Ground-state energy of soft matter in 3 dimensions with the contact repulsion max(0, 1 − r/1.7)^(3/2)

Identical classical particles lie in 3 dimensions at mean density 1, with the pair energy v(r) = max(0, 1 − r/1.7)^(3/2). They may coincide. Bound e₀, the infimum of the energy per particle e over all periodic configurations, with any cell and any number of particles in it.

Bounds are rounded outwards (lower ones down, upper ones up). Unless stated otherwise, gaps come from the printed bounds.

Poisson summation gives, for any smooth and rapidly falling radial h,
e = [ĥ(0) − h(0)]/2 + ½ Σ n (v − h)(r) + ½ Σ m ĥ(k),
where n is the mean number of partners at distance r, m ≥ 0 is the Bragg intensity at |k| > 0 (1 for each reciprocal vector of a lattice), and transforms use exp(−2πik·x). The first term is Cohn and Kumar's bound if h ≤ v and ĥ ≥ 0. Numerically v̂(0) = 3.136, and v̂ dips to −0.013 at k = 0.78, so h = v isn't allowed. The bcc crystal has its first Bragg shell at 1.122, and putting that at the dip would take (1.122/0.78)³ = 3.0 particles per site.

The best trial crystal from a wider scan, and four of its rivals, with each pair on a site costing v(0) = 1. Both v and e use the unrounded r, and e covers all shells, with the tail bounded.
crystal | per site | first three r (n) on other sites | v(r) | e, at most
rhombohedral (cos α = −0.48) | 1 | 0.52 (2), 1.04 (2), 1.501 (6) | 0.578, 0.242, 0.0402 | 1.078
diamond | 1 | 0.866 (4), 1.414 (12), 1.658 (12) | 0.344, 0.0689, 0.00384 | 1.124
fcc | 3 | 1.619 (36), 2.289 (18), 2.804 (72) | 0.0104, 0, 0 | 1.188
ideal hcp | 3 | 1.619 (36), 2.289 (18), 2.644 (6) | 0.0104, 0, 0 | 1.188
simple cubic | 1 | 1 (6), 1.414 (12), 1.732 (8) | 0.264, 0.0689, 0 | 1.207

A certificate of degree 3. With x = 0.5πr² and y = πk²/0.5, the transform takes x, x², x³ times e⁻ˣ to 1.5 − y, 3.75 − 5y + y², 13.125 − 26.25y + 10.5y² − y³ times 0.5^(−3/2) e⁻ʸ. So
h = (0.841 + 0.00798x + 0.233x² − 0.0616x³) e⁻ˣ has
ĥ = 0.5^(−3/2) (0.91822 + 0.44402y − 0.4138y² + 0.0616y³) e⁻ʸ.
Interval arithmetic proves h ≤ v and ĥ ≥ 0. It's nearly tight at r = 0.44 (v = 0.6381, h = 0.6369), r = 1.67 (v = 0.002344, h = 0.002110) and k = 0.77 (ĥ = 0.00098). With ĥ(0) = 2.5971 it gives e₀ ≥ 0.87.

Higher degrees, verified in the same way, with the best of five widths. Gaps are relative to the correlation energy, 0.490, by which the upper bound undercuts the 1.568 of uncorrelated particles. The shells (uncertified) are the first with a weight over 0.001 in the relaxed optimum, the cheapest n, m ≥ 0 that obey Poisson's formula to that degree. No configuration need have them.
degree | x/πr² | r (n) | k (m) | lower bound | gap | seconds (for that width)
3 | 0.5 | 0.437 (2.63), 1.67 (41) | 0.772 (9.43) | 0.888 | 39% | 0.05
7 | 1 | 0.316 (2.45), 1.669 (40) | 0.767 (11), 1.342 (19.1) | 0.948 | 27% | 0.06
15 | 1 | 0.271 (1.81), 0.348 (0.59), 1.67 (40.4) | 0.77 (11.4), 1.337 (21.3) | 0.954 | 25% | 0.1
27 | 0.8 | 0.227 (1.17), 0.377 (1.28), 1.669 (39.9) | 0.768 (11.1), 1.341 (20.5) | 0.957 | 25% | 0.1
41 | 1 | 0.191 (1.06), 0.389 (1.38), 1.668 (39.9) | 0.769 (11.1), 1.343 (21) | 0.961 | 24% | 0.3
So 0.961 ≤ e₀ ≤ 1.078.

The gap, from unrounded values, shell by shell in the best trial state:
shell | n or m | share of gap
r = 0.52 | 2 | 2.9%
r = 1.04 | 2 | 11.2%
r = 1.501 | 6 | 8.2%
k = 0.775 | 6 | 0.2%
k = 1.342 | 6 | under 0.1%
k = 1.549 | 6 | 5.4%
Farther shells supply 72.1%.

The last h also proves e₀ ≥ 1.431ρ − 0.47 at every density ρ.